# Anderson's bound from overlapping clusters, with boundary terms: 6 electrons in 4 orbitals of selenium dioxide with its O1–Se–O3 angle at 85°

Selenium dioxide (O₂Se, SMILES O=[Se]=O, with its heavy atoms numbered from the left), with its O1–Se–O3 angle set to 85°. It lies in the yz plane. Bond lengths in Å: O1–Se, Se–O3 1.57. We keep 6 electrons in 4 atom-centred combinations of RHF/def2-SVP orbitals, and freeze the other 44. They are 1 = p(O3), 2 = px(O1), 3 = px(Se), 4 = px(O3). Only the Coulomb integrals (pp|qq) and the larger exchange integrals (pq|pq) are kept, and the mean field of the others is included in h.

H = Σ h_pq E_pq + ½ Σ (pq|rs) (E_pq E_rs − δ_qr E_ps), where E_pq = a†_p↑ a_q↑ + a†_p↓ a_q↓. It is defined by these rounded integrals, in units of 5 millihartree, with h_pq = h_qp and (pq|rs) = (qp|rs) = (rs|pq). Any others are zero.
h11 = −593, h22 = −427, h33 = −395, h44 = −590, h23 = −22, h34 = −22
(11|11) = 149, (11|22) = 51, (11|33) = 59, (11|44) = 136, (22|22) = 153, (22|33) = 60, (22|44) = 49, (33|33) = 90, (33|44) = 60, (44|44) = 153
(14|14) = 7

Proved bounds are rounded outwards, and the gaps between them come from the printed numbers. Means, estimates and other approximate numbers below are rounded one at a time, so a list of them can miss its exact total in the last digit, and one that shows as zero may just be small. The bounds and gains that are used to compare choices come from unrounded coefficients, so a proof with rounded ones can differ from them. Choices that are combined are tuned again together, so their gains do not simply add.

The aim is to bound the lowest energy E of 6 electrons from below. If H is a sum of terms H_c on small clusters, and each has the lowest level e_c, then every H_c − e_c is a sum of squares, and E ≥ Σ e_c. Let z1 = E_11 − 1 be the excess of electrons in orbital 1, S1 its spin, T12 = E_12 + E_21 a hop and P12 = (E_12² + E_21²)/2 a pair hop, and so on.

## A trial state

For an upper bound use a Gutzwiller state ψ. Start from the determinant with these molecular orbitals, given as unnormalized combinations of orbitals 1 to 4:
two electrons in each of (1, 0, 0, 0), (0, 50, 14, −3) and (0, −3, 14, 50)
Expand it in occupations of the original orbitals, and multiply each term by g_p for every doubly occupied p, with g = (1, 0.35, 1, 0.35).
Summing exactly over its determinants gives ⟨z⟩ ≈ (1.00, 0.48, 0.04, 0.48) and E ≤ −1910.13.

## Making H short-ranged

Choose a few clusters so that every hop and exchange integral lies in one, preferring those whose couplings are strong and share an orbital: A = {1, 3, 4} and B = {2, 3, 4}. We allow at most four clusters of three orbitals, and stop sooner if an extra one would add little in that respect.
In terms of the z, H has the constant −1593.5, the linear terms −276 z1 − 190.5 z2 − 171 z3 − 272 z4, and the repulsion ½ Σ J_pq z_p z_q, with J_pq = (pp|qq) − ½ (pq|pq) for p ≠ q and J_pp = (pp|pp). An exchange integral also contributes (pq|pq)(P_pq − 2 S_p·S_q). The repulsion reaches beyond the clusters, so split it into a part that fits inside them and a long-ranged part W(z) that is a sum of squares when the charges add up to zero. The more is kept inside, the less is lost with W. Tuned numerically for clusters that share each term equally, and rounded, the part inside is
−3.8 z1² + 46.3 z2² + 18.5 z3² + 8.2 z4² + 2.8 z1 z3 − 7 z1 z4 + 3.8 z2 z3 − 25 z2 z4 − 15.9 z3 z4
Exact elimination shows that the rest, W, is nonnegative for charges that add up to zero. So W(z − m) ≥ 0 for m = (1, 0.5, 0, 0.5), which is near ⟨z⟩ and has the same sum as z. Dropping that square leaves W(z) − W(z − m), which has at most a constant and terms that are linear in z. Since Σ z = 2, we can also take a tuned chemical potential μ = −22.3 from every linear term and put it in the constant, which matters because the number of electrons in a cluster is not fixed. Then
H ≥ −1854.775 − 1.85 z1 − 50 z2 − 26.45 z3 − 4.9 z4 − 3.8 z1² + 46.3 z2² + 18.5 z3² + 8.2 z4² + 2.8 z1 z3 − 7 z1 z4 + 3.8 z2 z3 − 25 z2 z4 − 15.9 z3 z4 − 14 S1·S4 + 7 P14 − 22 T23 − 22 T34

## Equal shares

Divide each term about equally among the clusters that contain it:
HA = −1.85 z1 − 13.2 z3 − 2.5 z4 − 3.8 z1² + 9.3 z3² + 4.1 z4² + 2.8 z1 z3 − 7 z1 z4 − 14 S1·S4 + 7 P14 − 8 z3 z4 − 11 T34
HB = −50 z2 − 13.25 z3 − 2.4 z4 + 46.3 z2² + 9.2 z3² + 4.1 z4² + 3.8 z2 z3 − 22 T23 − 25 z2 z4 − 7.9 z3 z4 − 11 T34

| cluster | lowest level, rounded down, with its three best numbers of electrons |
| --- | --- |
| A | −20.09 with 4 (singlet); −20.11 with 5 (doublet); −20.15 with 6 (singlet) |
| B | −44.3 with 4 (singlet); −44.25 with 5 (doublet); −35.15 with 6 (singlet) |

So E ≥ −1854.775 − 20.15 − 44.3 = −1919.225.

## Where the clusters disagree

The bound can be low because we dropped a square, or because the separate ground states of the clusters fail to fit together into one state of all the electrons. To fit, they must at least agree about the orbitals that they share. We compare seven types of operator on those orbitals: charges, squared charges, products of charges, hops, spin couplings, pair hops and hops times charges, by which we mean (z_p + z_q) T_pq. Here are the means in those ground states, for up to three operators of each type, on which they differ most.

| operator | in each cluster | in ψ |
| --- | --- | --- |
| z3 | 1.00 in A, −0.12 in B | 0.04 |
| z4 | 1.00 in A, 0.61 in B | 0.48 |
| z3² | 1.00 in A, 0.49 in B | 0.43 |
| z4² | 1.00 in A, 0.62 in B | 0.51 |
| z3 z4 | 1.00 in A, −0.30 in B | −0.20 |
| T34 | 0.00 in A, 1.28 in B | 1.33 |
| S3·S4 | 0.00 in A, −0.16 in B | −0.21 |
| P34 | 0.00 in A, 0.10 in B | 0.10 |
| (z3 + z4) T34 | 0.00 in A, 0.44 in B | 0.49 |

Adding x times an operator to one cluster and taking it from another leaves the sum unchanged. To first order it raises the bound by x times the difference of the means, so it should be added where its mean is larger. But that holds only until another level of a cluster becomes its lowest, which can be almost at once, as tuning μ tends to leave two levels nearly tied. So the means are only a guide. Even operators that aren't in H can be moved.

Here is the bound when some types of operator may be moved in the best way, with μ and the split of the repulsion tuned again each time (computed, not proved). With exactly equal shares it is about −1919.08, and all the types together would give about −1910.20. To find which of them matter, add them one at a time, best first. Stop at four, or once all the rest would gain less than 1 millihartree or 8% of the remaining gap to the upper bound. Besides rounding, two things can make a proof fall short of these bounds: its tuning favours small coefficients, and leaves W a safety margin.

Alone: charges, −1910.20; squared charges, −1916.99; products of charges, −1918.41; hops, −1918.69; spin couplings, −1917.54; pair hops, −1918.84; hops times charges, −1919.03. Take the charges.

## A second bound

Tuned again for that choice, and rounded, the part inside is
27.4 z1² + 54.2 z2² − 0.6 z3² + 49.6 z4² − 15.3 z1 z3 + 76.7 z1 z4 − 7.8 z2 z3 − 12.4 z3 z4
Exact elimination shows that the new W is also nonnegative for charges that add up to zero. With the same m, and μ = −25.4,
H ≥ −1769.35 − 103 z1 − 67.3 z2 − 1.2 z3 − 139.4 z4 + 27.4 z1² + 54.2 z2² − 0.6 z3² + 49.6 z4² − 15.3 z1 z3 + 76.7 z1 z4 − 7.8 z2 z3 − 12.4 z3 z4 − 14 S1·S4 + 7 P14 − 22 T23 − 22 T34

Letting the charges move, and rounding, gives
HA = −103 z1 + 11.9 z3 − 107.6 z4 + 27.4 z1² − 0.3 z3² + 24.8 z4² − 15.3 z1 z3 + 76.7 z1 z4 − 14 S1·S4 + 7 P14 − 6.2 z3 z4 − 11 T34
HB = −67.3 z2 − 13.1 z3 − 31.8 z4 + 54.2 z2² − 0.3 z3² + 24.8 z4² − 7.8 z2 z3 − 22 T23 − 6.2 z3 z4 − 11 T34

| cluster | lowest level, rounded down, with its three best numbers of electrons |
| --- | --- |
| A | −91.54 with 4 (singlet); −91.57 with 5 (doublet); −91.6 with 6 (singlet) |
| B | −49.36 with 4 (singlet); −49.38 with 5 (doublet); −47.5 with 6 (singlet) |

So E ≥ −1769.35 − 91.6 − 49.38 = −1910.33.

The lower bound is at most 0.20 below the upper bound. Evaluating each nonnegative part in ψ shows where that slack lies.

| part | slack |
| --- | --- |
| the dropped square W(z − m) | 0.06 |
| cluster A, above its lowest level | 0.07 |
| cluster B, above its lowest level | 0.07 |

## Result

So −1910.33 ≤ E ≤ −1910.13 is proved for this Hamiltonian. The window is 0.20 wide (about 1.0 millihartree). Diagonalizing in floating point gives E ≈ −1910.20, which isn't part of the proof.

# The same method for 6 electrons in 4 orbitals of selenium dioxide with its O1–Se–O3 angle at 165°

Selenium dioxide (O₂Se, SMILES O=[Se]=O, with its heavy atoms numbered from the left), with its O1–Se–O3 angle set to 165°. It lies in the yz plane. Bond lengths in Å: O1–Se, Se–O3 1.57. We keep 6 electrons in 4 atom-centred combinations of RHF/def2-SVP orbitals, and freeze the other 44. They are 1 = p(O3), 2 = px(O1), 3 = px(Se), 4 = px(O3). Only the Coulomb integrals (pp|qq) and the larger exchange integrals (pq|pq) are kept, and the mean field of the others is included in h. Off-diagonal elements of h that are smaller than 40 millihartree are dropped.

H = Σ h_pq E_pq + ½ Σ (pq|rs) (E_pq E_rs − δ_qr E_ps), where E_pq = a†_p↑ a_q↑ + a†_p↓ a_q↓. It is defined by these rounded integrals, in units of 5 millihartree, with h_pq = h_qp and (pq|rs) = (qp|rs) = (rs|pq). Any others are zero.
h11 = −585, h22 = −388, h33 = −394, h44 = −577, h23 = −23, h34 = −23
(11|11) = 146, (11|22) = 37, (11|33) = 60, (11|44) = 135, (22|22) = 153, (22|33) = 60, (22|44) = 36, (33|33) = 90, (33|44) = 60, (44|44) = 153
(14|14) = 7

The aim is to bound the lowest energy E of 6 electrons from below.

## A trial state

For an upper bound use a Gutzwiller state ψ. Start from the determinant with these molecular orbitals, given as unnormalized combinations of orbitals 1 to 4:
two electrons in each of (1, 0, 0, 0), (0, 20, 5, −1) and (0, −1, 5, 20)
Expand it in occupations of the original orbitals, and multiply each term by g_p for every doubly occupied p, with g = (0.65, 0.35, 1, 0.35).
Summing exactly over its determinants gives ⟨z⟩ ≈ (1.00, 0.54, −0.07, 0.54) and E ≤ −1892.56.

## Making H short-ranged

Choose a few clusters so that every hop and exchange integral lies in one, preferring those whose couplings are strong and share an orbital: A = {1, 3, 4} and B = {2, 3, 4}. We allow at most four clusters of three orbitals, and stop sooner if an extra one would add little in that respect.
In terms of the z, H has the constant −1559.5, the linear terms −283.5 z1 − 178.5 z2 − 169 z3 − 273 z4, and the repulsion ½ Σ J_pq z_p z_q, with J_pq = (pp|qq) − ½ (pq|pq) for p ≠ q and J_pp = (pp|pp). An exchange integral also contributes (pq|pq)(P_pq − 2 S_p·S_q). The repulsion reaches beyond the clusters, so split it into a part that fits inside them and a long-ranged part W(z) that is a sum of squares when the charges add up to zero. Tuned numerically for clusters that share each term equally, and rounded, the part inside is
−11.8 z1² + 48.4 z2² + 11.1 z3² + 11.8 z4² + 3.3 z1 z3 − 7.9 z1 z4 − 1.2 z2 z3 − 25.9 z2 z4 − 16.4 z3 z4
Exact elimination shows that the rest, W, is nonnegative for charges that add up to zero. So W(z − m) ≥ 0 for m = (1, 0.6, −0.1, 0.5), which is near ⟨z⟩ and has the same sum as z. Dropping that square leaves W(z) − W(z − m), which has at most a constant and terms that are linear in z. Since Σ z = 2, we can also take a tuned chemical potential μ = −26.9 from every linear term and put it in the constant, which matters because the number of electrons in a cluster is not fixed. Then
H ≥ −1822.038 − 0.77 z1 − 56.05 z2 − 17.26 z3 − 12.5 z4 − 11.8 z1² + 48.4 z2² + 11.1 z3² + 11.8 z4² + 3.3 z1 z3 − 7.9 z1 z4 − 1.2 z2 z3 − 25.9 z2 z4 − 16.4 z3 z4 − 14 S1·S4 + 7 P14 − 23 T23 − 23 T34

## Equal shares

Divide each term about equally among the clusters that contain it:
HA = −0.77 z1 − 8.6 z3 − 6.3 z4 − 11.8 z1² + 5.5 z3² + 5.9 z4² + 3.3 z1 z3 − 7.9 z1 z4 − 14 S1·S4 + 7 P14 − 8.2 z3 z4 − 11.5 T34
HB = −56.05 z2 − 8.66 z3 − 6.2 z4 + 48.4 z2² + 5.6 z3² + 5.9 z4² − 1.2 z2 z3 − 23 T23 − 25.9 z2 z4 − 8.2 z3 z4 − 11.5 T34

| cluster | lowest level, rounded down, with its three best numbers of electrons |
| --- | --- |
| A | −28.92 with 4 (singlet); −28.89 with 5 (doublet); −28.87 with 6 (singlet) |
| B | −50.77 with 4 (singlet); −50.76 with 5 (doublet); −46.31 with 6 (singlet) |

So E ≥ −1822.038 − 28.92 − 50.77 = −1901.728.

## Where the clusters disagree

The bound can be low because we dropped a square, or because the separate ground states of the clusters fail to fit together into one state of all the electrons. Here are the means in those ground states, for up to three operators of each type, on which they differ most.

| operator | in each cluster | in ψ |
| --- | --- | --- |
| z3 | −0.08 in A, −0.24 in B | −0.07 |
| z4 | 0.17 in A, 0.67 in B | 0.54 |
| z3² | 0.37 in A, 0.51 in B | 0.43 |
| z4² | 0.37 in A, 0.68 in B | 0.56 |
| z3 z4 | −0.29 in A, −0.37 in B | −0.25 |
| T34 | 1.78 in A, 1.25 in B | 1.33 |
| S3·S4 | −0.47 in A, −0.15 in B | −0.21 |
| P34 | 0.30 in A, 0.10 in B | 0.10 |
| (z3 + z4) T34 | 0.00 in A, 0.37 in B | 0.43 |

Here is the bound when some types of operator may be moved in the best way, with μ and the split of the repulsion tuned again each time (computed, not proved). With exactly equal shares it is about −1901.69, and all the types together would give about −1892.75.

Alone: charges, −1892.75; squared charges, −1898.63; products of charges, −1900.18; hops, −1900.89; spin couplings, −1899.53; pair hops, −1901.35; hops times charges, −1901.65. Take the charges.

## A second bound

Tuned again for that choice, and rounded, the part inside is
13.7 z1² + 61.7 z2² − 1.8 z3² + 55.2 z4² − 9.1 z1 z3 + 87.3 z1 z4 − 1.5 z2 z3 − 8 z3 z4
Exact elimination shows that the new W is also nonnegative for charges that add up to zero. With the same m, and μ = −27.2,
H ≥ −1725.421 − 100.31 z1 − 84.69 z2 − 11.16 z3 − 165.5 z4 + 13.7 z1² + 61.7 z2² − 1.8 z3² + 55.2 z4² − 9.1 z1 z3 + 87.3 z1 z4 − 1.5 z2 z3 − 8 z3 z4 − 14 S1·S4 + 7 P14 − 23 T23 − 23 T34

Letting the charges move, and rounding, gives
HA = −100.31 z1 + 5.2 z3 − 125.9 z4 + 13.7 z1² − 0.9 z3² + 27.6 z4² − 9.1 z1 z3 + 87.3 z1 z4 − 14 S1·S4 + 7 P14 − 4 z3 z4 − 11.5 T34
HB = −84.69 z2 − 16.36 z3 − 39.6 z4 + 61.7 z2² − 0.9 z3² + 27.6 z4² − 1.5 z2 z3 − 23 T23 − 4 z3 z4 − 11.5 T34

| cluster | lowest level, rounded down, with its three best numbers of electrons |
| --- | --- |
| A | −106.46 with 4 (singlet); −106.43 with 5 (doublet); −106.41 with 6 (singlet) |
| B | −60.96 with 4 (singlet); −60.97 with 5 (doublet); −57.75 with 6 (singlet) |

So E ≥ −1725.421 − 106.46 − 60.97 = −1892.851.

The lower bound is at most 0.30 below the upper bound.

| part | slack |
| --- | --- |
| the dropped square W(z − m) | 0.05 |
| cluster A, above its lowest level | 0.07 |
| cluster B, above its lowest level | 0.16 |
| rounding of the total and of the rows above | 0.02 |

## Result

So, rounding outwards, −1892.86 ≤ E ≤ −1892.56 is proved for this Hamiltonian. The window is 0.30 wide (about 1.5 millihartree). Diagonalizing in floating point gives E ≈ −1892.75, which isn't part of the proof.

# The same method for 2 electrons in 5 orbitals of ArNa₂ as a straight Na–Ar–Na chain with spacing 2.65 Å

ArNa₂, as a straight Na–Ar–Na chain with spacing 2.65 Å. It lies along z. We keep 2 electrons in 5 atom-centred combinations of RHF/cc-pVDZ orbitals, and freeze the other 38. They are 1 = s(Na1), 2 = s(Na3), 3 = px(Na1), 4 = py(Na1), 5 = px(Na3). Only the Coulomb integrals (pp|qq) and the larger exchange integrals (pq|pq) are kept, and the mean field of the others is included in h. Off-diagonal elements of h that are smaller than 30 millihartree are dropped.

H = Σ h_pq E_pq + ½ Σ (pq|rs) (E_pq E_rs − δ_qr E_ps), where E_pq = a†_p↑ a_q↑ + a†_p↓ a_q↓. It is defined by these rounded integrals, in units of 5 millihartree, with h_pq = h_qp and (pq|rs) = (qp|rs) = (rs|pq). Any others are zero.
h11 = −56, h22 = −56, h33 = −41, h44 = −41, h55 = −41, h12 = −9
(11|11) = 42, (11|22) = 22, (11|33) = 35, (11|44) = 35, (11|55) = 19, (22|22) = 42, (22|33) = 19, (22|44) = 19, (22|55) = 35, (33|33) = 35, (33|44) = 31, (33|55) = 17, (44|44) = 35, (44|55) = 17, (55|55) = 35
(13|13) = 8, (14|14) = 8, (25|25) = 8

The aim is to bound the lowest energy E of 2 electrons from below.

## A trial state

For an upper bound use a Gutzwiller state ψ. Start from the determinant with these molecular orbitals, given as unnormalized combinations of orbitals 1 to 5:
two electrons in (1, 1, 0, 0, 0)
Expand it in occupations of the original orbitals, and multiply each term by g_p for every doubly occupied p, with g = (0.6, 0.6, 1, 1, 1).
Summing exactly over its determinants gives ⟨z⟩ ≈ (0.00, 0.00, −1.00, −1.00, −1.00) and E ≤ −100.58.

## Making H short-ranged

Choose a few clusters so that every hop and exchange integral lies in one, preferring those whose couplings are strong and share an orbital: A = {1, 2, 3, 4} and B = {1, 2, 3, 5}. We allow at most three clusters of four orbitals, and stop sooner if an extra one would add little in that respect.
In terms of the z, H has the constant 2, the linear terms 68 z1 + 56 z2 + 74.5 z3 + 74.5 z4 + 60.5 z5, and the repulsion ½ Σ J_pq z_p z_q, with J_pq = (pp|qq) − ½ (pq|pq) for p ≠ q and J_pp = (pp|pp). An exchange integral also contributes (pq|pq)(P_pq − 2 S_p·S_q). The repulsion reaches beyond the clusters, so split it into a part that fits inside them and a long-ranged part W(z) that is a sum of squares when the charges add up to zero. Tuned numerically for clusters that share each term equally, and rounded, the part inside is
5 z1² + 5.6 z2² + 7.6 z3² − 5.7 z4² − 5.8 z5² − 5.4 z1 z2 + 5.3 z1 z3 − 5.2 z1 z4 − 6.4 z1 z5 − z2 z3 − 5.9 z2 z4 − 4.6 z2 z5
Exact elimination shows that the rest, W, is nonnegative for charges that add up to zero. So W(z − m) ≥ 0 for m = (0, 0, −1, −1, −1), which is near ⟨z⟩ and has the same sum as z. Dropping that square leaves W(z) − W(z − m), which has at most a constant and terms that are linear in z. Since Σ z = −3, we can also take a tuned chemical potential μ = −22.2 from every linear term and put it in the constant, which matters because the number of electrons in a cluster is not fixed. Then
H ≥ −52.8 + 2.9 z1 − 2.3 z2 + 28.9 z3 + 2.3 z4 + 2.1 z5 + 5 z1² + 5.6 z2² + 7.6 z3² − 5.7 z4² − 5.8 z5² − 5.4 z1 z2 + 5.3 z1 z3 − 5.2 z1 z4 − 6.4 z1 z5 − z2 z3 − 5.9 z2 z4 − 4.6 z2 z5 − 9 T12 − 16 S1·S3 + 8 P13 − 16 S1·S4 + 8 P14 − 16 S2·S5 + 8 P25

## Equal shares

Divide each term about equally among the clusters that contain it:
HA = 1.4 z1 − 1.1 z2 + 14.4 z3 + 2.3 z4 + 2.5 z1² + 2.8 z2² + 3.8 z3² − 5.7 z4² − 2.7 z1 z2 − 4.5 T12 + 2.6 z1 z3 − 8 S1·S3 + 4 P13 − 5.2 z1 z4 − 16 S1·S4 + 8 P14 − 0.5 z2 z3 − 5.9 z2 z4
HB = 1.5 z1 − 1.2 z2 + 14.5 z3 + 2.1 z5 + 2.5 z1² + 2.8 z2² + 3.8 z3² − 5.8 z5² − 2.7 z1 z2 − 4.5 T12 + 2.7 z1 z3 − 8 S1·S3 + 4 P13 − 6.4 z1 z5 − 0.5 z2 z3 − 4.6 z2 z5 − 16 S2·S5 + 8 P25

| cluster | lowest level, rounded down, with its three best numbers of electrons |
| --- | --- |
| A | −25.3 with 0 (singlet); −25.13 with 1 (doublet); −25.14 with 2 (singlet) |
| B | −25.1 with 0 (singlet); −25.08 with 1 (doublet); −25.08 with 6 (singlet) |

So E ≥ −52.8 − 25.3 − 25.1 = −103.2.

## Where the clusters disagree

The bound can be low because we dropped a square, or because the separate ground states of the clusters fail to fit together into one state of all the electrons. The means in those ground states differ by less than 0.03 for every type.

Here is the bound when some types of operator may be moved in the best way, with μ and the split of the repulsion tuned again each time (computed, not proved). With exactly equal shares it is about −102.95, and all the types together would give about −101.07.

Alone: charges, −101.07; squared charges, −102.95; products of charges, −101.07; hops, −102.95; spin couplings, −102.95; pair hops, −102.73; hops times charges, −102.95. Take the charges.

## A second bound

Tuned again for that choice, and rounded, the part inside is
4.5 z1² + 8 z2² + 3 z3² + 3 z4² + 15 z5² − 7.5 z1 z2 − 8.5 z2 z3 − 8.5 z2 z4 + 15.5 z2 z5 + 2 z3 z4
Exact elimination shows that the new W is also nonnegative for charges that add up to zero. With the same m, and μ = −21,
H ≥ −29.5 + 8 z1 + 6.5 z2 + 20.5 z3 + 20.5 z4 + 42.5 z5 + 4.5 z1² + 8 z2² + 3 z3² + 3 z4² + 15 z5² − 7.5 z1 z2 − 8.5 z2 z3 − 8.5 z2 z4 + 15.5 z2 z5 + 2 z3 z4 − 9 T12 − 16 S1·S3 + 8 P13 − 16 S1·S4 + 8 P14 − 16 S2·S5 + 8 P25

Letting the charges move, and rounding, gives
HA = 4.3 z1 − 9.1 z2 + 10.3 z3 + 20.5 z4 + 2.3 z1² + 4 z2² + 1.5 z3² + 3 z4² − 3.8 z1 z2 − 4.5 T12 − 8 S1·S3 + 4 P13 − 16 S1·S4 + 8 P14 − 4.3 z2 z3 − 8.5 z2 z4 + 2 z3 z4
HB = 3.7 z1 + 15.6 z2 + 10.2 z3 + 42.5 z5 + 2.2 z1² + 4 z2² + 1.5 z3² + 15 z5² − 3.7 z1 z2 − 4.5 T12 − 8 S1·S3 + 4 P13 − 4.2 z2 z3 + 15.5 z2 z5 − 16 S2·S5 + 8 P25

| cluster | lowest level, rounded down, with its three best numbers of electrons |
| --- | --- |
| A | −29.8 with 0 (singlet); −29.8 with 1 (doublet); −29.82 with 2 (singlet) |
| B | −41.7 with 0 (singlet); −41.64 with 1 (doublet); −41.76 with 2 (singlet) |

So E ≥ −29.5 − 29.82 − 41.76 = −101.08.

The lower bound is at most 0.50 below the upper bound.

| part | slack |
| --- | --- |
| the dropped square W(z − m) | 0.00 |
| cluster A, above its lowest level | 0.25 |
| cluster B, above its lowest level | 0.24 |
| rounding of the total and of the rows above | 0.01 |

## Result

So −101.08 ≤ E ≤ −100.58 is proved for this Hamiltonian. The window is 0.50 wide (about 2.5 millihartree). Diagonalizing in floating point gives E ≈ −101.07, which isn't part of the proof.

# The same method for 5 electrons in 4 orbitals of the radical C=C[O]

The radical C₂H₃O (SMILES C=C[O], with its heavy atoms numbered from the left). Bond lengths in Å: C1–C2 1.41; C2–O 1.23. We keep 5 electrons in 4 atom-centred combinations of ROHF/6-31G* orbitals of the doublet, and freeze the other 18. They are 1 = sp(O), 2 = p(C2), 3 = p(O), 4 = p(C1). Only the Coulomb integrals (pp|qq) and the larger exchange integrals (pq|pq) are kept, and the mean field of the others is included in h. Off-diagonal elements of h that are smaller than 30 millihartree are dropped.

H = Σ h_pq E_pq + ½ Σ (pq|rs) (E_pq E_rs − δ_qr E_ps), where E_pq = a†_p↑ a_q↑ + a†_p↓ a_q↓. It is defined by these rounded integrals, in units of 5 millihartree, with h_pq = h_qp and (pq|rs) = (qp|rs) = (rs|pq). Any others are zero.
h11 = −613, h22 = −345, h33 = −531, h44 = −258, h23 = −33, h24 = −27
(11|11) = 176, (11|22) = 64, (11|33) = 147, (11|44) = 40, (22|22) = 129, (22|33) = 75, (22|44) = 64, (33|33) = 160, (33|44) = 43, (44|44) = 116
(13|13) = 22

The aim is to bound the lowest energy E of 5 electrons from below.

## A trial state

For an upper bound use a Gutzwiller state ψ. Start from the determinant with these molecular orbitals, given as unnormalized combinations of orbitals 1 to 4:
two electrons in each of (1, 0, 0, 0) and (0, 5, 10, 4)
one up electron in (0, 2, −5, 10)
Expand it in occupations of the original orbitals, and multiply each term by g_p for every doubly occupied p, with g = (1, 1, 0.4, 0.4).
Summing exactly over its determinants gives ⟨z⟩ ≈ (1.00, −0.18, 0.22, −0.04) and E ≤ −1579.30.

## Making H short-ranged

Choose a few clusters so that every hop and exchange integral lies in one, preferring those whose couplings are strong and share an orbital: A = {1, 2, 3} and B = {2, 3, 4}. We allow at most four clusters of three orbitals, and stop sooner if an extra one would add little in that respect.
In terms of the z, H has the constant −1325, the linear terms −285 z1 − 77.5 z2 − 197 z3 − 53 z4, and the repulsion ½ Σ J_pq z_p z_q, with J_pq = (pp|qq) − ½ (pq|pq) for p ≠ q and J_pp = (pp|pp). An exchange integral also contributes (pq|pq)(P_pq − 2 S_p·S_q). The repulsion reaches beyond the clusters, so split it into a part that fits inside them and a long-ranged part W(z) that is a sum of squares when the charges add up to zero. Tuned numerically for clusters that share each term equally, and rounded, the part inside is
−13.4 z1² + 17.7 z2² + 6.5 z3² + 69.2 z4² − 28.6 z1 z2 − 3 z1 z3 − 43 z2 z3 + 28.6 z2 z4 − 18 z3 z4
Exact elimination shows that the rest, W, is nonnegative for charges that add up to zero. So W(z − m) ≥ 0 for m = (1, −0.2, 0.2, 0), which is near ⟨z⟩ and has the same sum as z. Dropping that square leaves W(z) − W(z − m), which has at most a constant and terms that are linear in z. Since Σ z = 1, we can also take a tuned chemical potential μ = −36 from every linear term and put it in the constant, which matters because the number of electrons in a cluster is not fixed. Then
H ≥ −1471.772 − 36.92 z1 + 55.98 z2 − 16.2 z3 + 28.12 z4 − 13.4 z1² + 17.7 z2² + 6.5 z3² + 69.2 z4² − 28.6 z1 z2 − 3 z1 z3 − 43 z2 z3 + 28.6 z2 z4 − 18 z3 z4 − 44 S1·S3 + 22 P13 − 33 T23 − 27 T24

## Equal shares

Divide each term about equally among the clusters that contain it:
HA = −36.92 z1 + 28 z2 − 8.1 z3 − 13.4 z1² + 8.8 z2² + 3.3 z3² − 28.6 z1 z2 − 3 z1 z3 − 44 S1·S3 + 22 P13 − 21.5 z2 z3 − 16.5 T23
HB = 27.98 z2 − 8.1 z3 + 28.12 z4 + 8.9 z2² + 3.2 z3² + 69.2 z4² − 21.5 z2 z3 − 16.5 T23 + 28.6 z2 z4 − 27 T24 − 18 z3 z4

| cluster | lowest level, rounded down, with its three best numbers of electrons |
| --- | --- |
| A | −71.46 with 4 (singlet); −68.46 with 5 (doublet); −71.42 with 6 (singlet) |
| B | −43.45 with 2 (singlet); −43.39 with 3 (doublet); −43.39 with 4 (singlet) |

So E ≥ −1471.772 − 71.46 − 43.45 = −1586.682.

## Where the clusters disagree

The bound can be low because we dropped a square, or because the separate ground states of the clusters fail to fit together into one state of all the electrons. Here are the means in those ground states, for up to three operators of each type, on which they differ most.

| operator | in each cluster | in ψ |
| --- | --- | --- |
| z2 | −0.09 in A, −0.48 in B | −0.18 |
| z3 | 0.10 in A, −0.39 in B | 0.22 |
| z2² | 0.30 in A, 0.62 in B | 0.37 |
| z3² | 0.30 in A, 0.40 in B | 0.32 |
| z2 z3 | −0.29 in A, −0.03 in B | −0.28 |
| T23 | 1.80 in A, 1.04 in B | 1.56 |
| S2·S3 | −0.53 in A, −0.07 in B | −0.39 |
| P23 | 0.28 in A, 0.03 in B | 0.21 |
| (z2 + z3) T23 | 0.00 in A, −0.76 in B | 0.06 |

Here is the bound when some types of operator may be moved in the best way, with μ and the split of the repulsion tuned again each time (computed, not proved). With exactly equal shares it is about −1586.57, and all the types together would give about −1579.55.

Alone: charges, −1582.56; squared charges, −1585.46; products of charges, −1586.41; hops, −1583.71; spin couplings, −1582.43; pair hops, −1585.23; hops times charges, −1586.47. Take the spin couplings.

Adding next: charges, −1580.77; squared charges, −1580.64; products of charges, −1581.97; hops, −1581.32; pair hops, −1581.03; hops times charges, −1582.22. Take the squared charges.

Adding next: charges, −1579.55; products of charges, −1579.60; hops, −1579.56; pair hops, −1579.61; hops times charges, −1580.64. Take the charges.

## A second bound

Tuned again for that choice, and rounded, the part inside is
45.6 z1² + 7.4 z2² + 31 z3² + 51 z4² − 26.3 z1 z2 + 53.7 z1 z3 − 31 z2 z3 − 12.8 z3 z4
Exact elimination shows that the new W is also nonnegative for charges that add up to zero. With the same m, and μ = −32,
H ≥ −1397.804 − 169.8 z1 + 43.16 z2 − 84.3 z3 + 17.36 z4 + 45.6 z1² + 7.4 z2² + 31 z3² + 51 z4² − 26.3 z1 z2 + 53.7 z1 z3 − 31 z2 z3 − 12.8 z3 z4 − 44 S1·S3 + 22 P13 − 33 T23 − 27 T24

Letting the spin couplings, squared charges and charges move, and rounding, gives
HA = −169.8 z1 + 30.9 z2 − 73.4 z3 + 45.6 z1² + 3.7 z2² + 33.7 z3² − 26.3 z1 z2 + 53.7 z1 z3 − 44 S1·S3 + 22 P13 − 15.5 z2 z3 − 16.5 T23 − 22.6 S2·S3
HB = 12.26 z2 − 10.9 z3 + 17.36 z4 + 3.7 z2² − 2.7 z3² + 51 z4² − 15.5 z2 z3 − 16.5 T23 + 22.6 S2·S3 − 27 T24 − 12.8 z3 z4

| cluster | lowest level, rounded down, with its three best numbers of electrons |
| --- | --- |
| A | −129.87 with 3 (doublet); −129.86 with 4 (singlet); −129.8 with 5 (doublet) |
| B | −43.51 with 2 (singlet); −51.96 with 3 (doublet); −51.98 with 4 (singlet) |

So E ≥ −1397.804 − 129.87 − 51.98 = −1579.654.

The lower bound is at most 0.36 below the upper bound.

| part | slack |
| --- | --- |
| the dropped square W(z − m) | 0.04 |
| cluster A, above its lowest level | 0.12 |
| cluster B, above its lowest level | 0.18 |
| rounding of the total and of the rows above | 0.02 |

## Result

So, rounding outwards, −1579.66 ≤ E ≤ −1579.30 is proved for this Hamiltonian. The window is 0.36 wide (about 1.8 millihartree). Diagonalizing in floating point gives E ≈ −1579.55, which isn't part of the proof.